Weighted clusters for the spin-1/2 Heisenberg model in a field on a modulated body-centred cubic lattice, J = (0.5, 1, 0.5, 0.6), h = 1

Spins 1/2 sit on an infinite body-centred cubic lattice with a periodic pattern of couplings. Its 3D cell has six sites (A1 to A3, B1 to B3), and B1(0,1,0) is B1 shifted by (0,1,0) cells. Each cell's 24 bonds form four symmetry classes:
class 1, J₁ = 0.5: A1–B1(0,1,0), A1–B2, A2–B2(−1,−1,0), A2–B3, A3–B1, A3–B3(1,0,1) (making chains)
class 2, J₂ = 1: A1–B3, A1–B3(0,0,1), A2–B1, A2–B1(0,0,−1), A3–B2, A3–B2(0,0,1) (making chains)
class 3, J₃ = 0.5: A1–B1(−1,0,0), A1–B2(−1,−1,0), A2–B2(0,−1,0), A2–B3(1,0,0), A3–B1(0,1,0), A3–B3(1,1,1) (making chains)
class 4, J₄ = 0.6: A1–B1, A1–B2(−1,0,0), A2–B2, A2–B3(0,−1,0), A3–B1(1,1,0), A3–B3(0,0,1) (making chains)
H = Σ J Sᵢ·Sⱼ − h Σ Sᶻᵢ counts each bond once, with h = 1 and ħ = 1. Bound the ground-state energy per site, e.

Bounds are rounded outwards (lower ones down, upper ones up). Unless stated otherwise, gaps and percentages come from the printed numbers.

Let c₁, c₂, c₃, c₄ be the means of ⟨S·S⟩ over each class and m(A), m(B) those of ⟨Sᶻ⟩ over each letter's sites. Then e = 0.5 c₁ + c₂ + 0.5 c₃ + 0.6 c₄ − 0.5 m(A) − 0.5 m(B). Let each bond take the field (5/26)|J| from an A site and (5/26)|J| from a B site. One bond splits by its total Sᶻ, with levels −0.375, 0.125, 3/104, 23/104 in classes 1 and 3; −0.75, 0.25, 3/52, 23/52 in class 2; −0.45, 0.15, 9/260, 69/260 in class 4. Term by term, e ≥ −2 × 0.375 − 0.75 − 0.45 = −1.9500.

Any state bounds e from above. These repeat a unit along the given cell vectors, perhaps with commuting or disjoint gates on top, so that interval arithmetic can evaluate them on the infinite lattice.
optimized unit | repeated by | e ≤
six unentangled spins | (1,0,0) (0,1,0) (0,0,1) | −0.6980
six spins with 24 commuting gates exp(−iθSᶻSᶻ), one a bond, in local axes | (1,0,0) (0,1,0) (0,0,1) | −0.7878
one 12-site cluster | (1,0,0) (0,1,0) (0,0,2) | −0.7531
one 12-site cluster joined by three 4-site gates | (1,1,−1) (1,0,0) (0,1,1) | −0.7778

For Anderson's cluster bound, spread one cell's total couplings, 3 for c₁, 6 for c₂, 3 for c₃, 3.6 for c₄, −3 for m(A) and −3 for m(B), over the matching terms in a cluster, to make an operator W. Averaged over its symmetry copies, ⟨W⟩ = 6e in the ground state, so e ≥ λ/6 for its lowest eigenvalue λ. The weights can be tuned, and other terms added with weights that cancel over equivalent places, since neither changes that average. These are six of 50 clusters tried with tuned weights, each the best trade-off of bound and simplicity in its size range, except V, picked as a weaker contrast:
I, a square with two of its 20 neighbours: A1, B1, A2, B2, B2(−1,−1,0), B3
II, a square with four of its 22 neighbours: A1, B1, A2, B3, B2(−1,−1,0), A1(0,−1,0), A3(−1,−1,−1), B3(0,−1,0)
III, B1 with six of its eight neighbours and three further sites: B1, A1, A3(−1,−1,0), B1(−1,0,0), A2, A2(0,0,1), A3, A1(0,−1,0), B3(0,0,1), B2(−1,−1,0)
IV, B1 with its eight neighbours and three further sites: B1, A1, A3(−1,−1,0), B1(−1,0,0), A2, A2(0,0,1), A3, A1(0,−1,0), B3(0,0,1), B2(−1,−1,0), A1(1,0,0), A3(0,−1,0)
V, a square with eight of its 22 neighbours: A1, B1, A3(−1,−1,0), B1(−1,0,0), B3(0,0,1), B2(−1,−1,0), A2(−1,0,0), A2(−1,0,1), A2, A2(0,0,1), B2(−1,0,0), B3(−1,−1,1)
VI, B1 with its eight neighbours and five further sites: B1, A1, A3(−1,−1,0), B1(−1,0,0), A2, A2(0,0,1), A3, A1(0,−1,0), B3(0,0,1), B2(−1,−1,0), A1(1,0,0), A3(0,−1,0), B2, B3(0,−1,1)

The table has certified lower bounds on e, with the number of free weights in brackets. The gap is from a row's best bound to the best trial state's energy, relative to that energy's magnitude, 0.7878.
cluster | sites | bonds by class | equal weights | tuned weights | added pair terms | added three-site terms | gap | seconds
I | 6 | 3+2+1+2 | −1.1193 | −1.0622 (8) | −1.0610 (20) | −1.0598 (29) | 35% | 0.2
II | 8 | 4+4+2+3 | −1.0486 | −1.0196 (15) | −1.0156 (41) | −1.0120 (87) | 28% | 1
III | 10 | 4+4+4+4 | −0.9986 | −0.9370 (8) | −0.9302 (22) | −0.9298 (39) | 18% | 1
IV | 12 | 4+4+6+4 | −1.0165 | −0.8899 (10) | −0.8881 (34) | −0.8879 (84) | 13% | 22
V | 12 | 2+6+6+6 | −1.0263 | −0.9857 (11) | −0.9790 (33) | −0.9756 (103) | 24% | 9
VI | 14 | 6+6+6+8 | −0.9859 | −0.8833 (15) | −0.8808 (49) | not run | 12% | 29
On VI, tuned weights close 52% of the gap from −0.9859 and added pair terms 1.3%. The 10 sites of III beat the 12 of V by 0.0458.

Number the sites of IV from 1 to 12. Each row's terms share its weight evenly.
for | terms | equal weight | mean in a ground state of that W | tuned weight
c₁ | 1–7, 1–8 | 1.5 | −0.263 | 2.95
c₁ | 5–10, 6–9 | 1.5 | −0.248 | 0.05
c₂ | 1–5, 1–6 | 3 | −0.398 | 5.4
c₂ | 2–9, 3–10 | 3 | −0.563 | 0.6
c₃ | 1–11, 1–12 | 1 | −0.188 | 2.74
c₃ | 2–4, 3–4 | 1 | 0.033 | 0.14
c₃ | 2–10, 3–9 | 1 | −0.202 | 0.12
c₄ | 1–2, 1–3 | 1.8 | −0.248 | 3.67
c₄ | 7–9, 8–10 | 1.8 | −0.280 | −0.07
m(A) | 2, 3 | −0.75 | 0.195 | −1.19
m(A) | 5, 6 | −0.75 | 0.375 | −1.21
m(A) | 7, 8 | −0.75 | 0.414 | −0.3
m(A) | 11, 12 | −0.75 | 0.494 | −0.3
m(B) | 1 | −0.75 | −0.242 | −2.66
m(B) | 4 | −0.75 | 0.483 | −0.06
m(B) | 9, 10 | −1.5 | −0.099 | −0.28
Equal weights let m(B) be −0.242 on site 1 but 0.483 on the equivalent site 4. Tuning gives these two terms the weights −2.7 and −0.060, and both means become −0.184 in a mixture of the tuned W's lowest states. For total Sᶻ = 0, 1, 2, 3, 4, W's lowest levels are −5.2143, −5.2922, −5.3392, −5.3384, −5.2870, and no other sector goes below the least of them. With these rounded weights, interval Cholesky factorization proves W ≥ −5.3392, so e ≥ −0.8899.

That optimum still tells apart operators that the lattice makes equivalent. Added terms equalize the sets (a) and (b) in turn, each the best of up to four tried, using six of the 24 further free weights.
set | added terms | mean just before its turn | weight
(a) | SˣSˣ + SʸSʸ on 2–5, 3–6 | 0.117 | −0.87
(a) | SˣSˣ + SʸSʸ on 2–7, 3–8 | 0.119 | 0.39
(a) | SˣSˣ + SʸSʸ on 5–8, 6–7 | 0.120 | −0.9
(a) | SˣSˣ + SʸSʸ on 7–11, 8–12 | 0.128 | 1.38
(b) | Sᶻ₂Sᶻ₅, Sᶻ₃Sᶻ₆ | 0.123 | −0.61
(b) | Sᶻ₂Sᶻ₇, Sᶻ₃Sᶻ₈ | 0.124 | 0.43
(b) | Sᶻ₆Sᶻ₇, Sᶻ₅Sᶻ₈ | 0.124 | −0.97
(b) | Sᶻ₈Sᶻ₁₂, Sᶻ₇Sᶻ₁₁ | 0.129 | 1.15
The 16 earlier weights are now 2.91, 0.09, 5.4, 0.6, 2.75, 0.15, 0.1, 3.6, 0, −1.21, −1.36, −0.2, −0.23, −2.64, −0.07, −0.29. With this rounding, W ≥ −5.3317, so e ≥ −0.8887, a gain of 0.0012. With unrounded weights, the two steps bring 32% and 68% of the gain. The table's −0.8881 comes from a separate certificate, with all 34 free weights tuned to seven decimals.

The best lower bound is the table's entry for VI with added pair terms, whose certificate isn't printed. So −0.8808 ≤ e ≤ −0.7878, which is 0.0898 to 0.1828 below the unentangled state's −0.6980.
uncertified mean | optimum of cluster VI | best trial state | difference × coefficient in e
c₁ | −0.2672 | −0.2460 | 0.0106
c₂ | −0.3709 | −0.3064 | 0.0645
c₃ | −0.2661 | −0.2460 | 0.0101
c₄ | −0.2789 | −0.2563 | 0.0136
m(A) | 0.2886 | 0.0817 | 0.1035
m(B) | −0.1367 | 0.0817 | −0.1092
The last column adds up to 0.0931, which differs from cluster VI's gap of 0.0930 owing to rounding.

Retuning cluster IV, without added terms, at other values of h gives these bounds, beside some of its uncertified means:
h | e ≥ | m(A) | m(B)
0.25 | −0.8409 | 0.40 | −0.30
0.5 | −0.8546 | 0.39 | −0.27
0.75 | −0.8708 | 0.37 | −0.23
1.25 | −0.9125 | 0.33 | −0.13
1.5 | −0.9390 | 0.31 | −0.08
2 | −1.0057 | 0.29 | 0.02
Used as a trial state at another h, the original ground state has energy e + (−0.5 m(A) − 0.5 m(B))(h − 1), which can't be below that row's bound. Since e ≤ −0.7878, h = 2 gives 0.5 m(A) + 0.5 m(B) ≤ (−1.0057 + 0.7878)/(−1) ≤ 0.218 and h = 0.25 gives 0.5 m(A) + 0.5 m(B) ≥ (−0.8409 + 0.7878)/0.75 ≥ −0.071.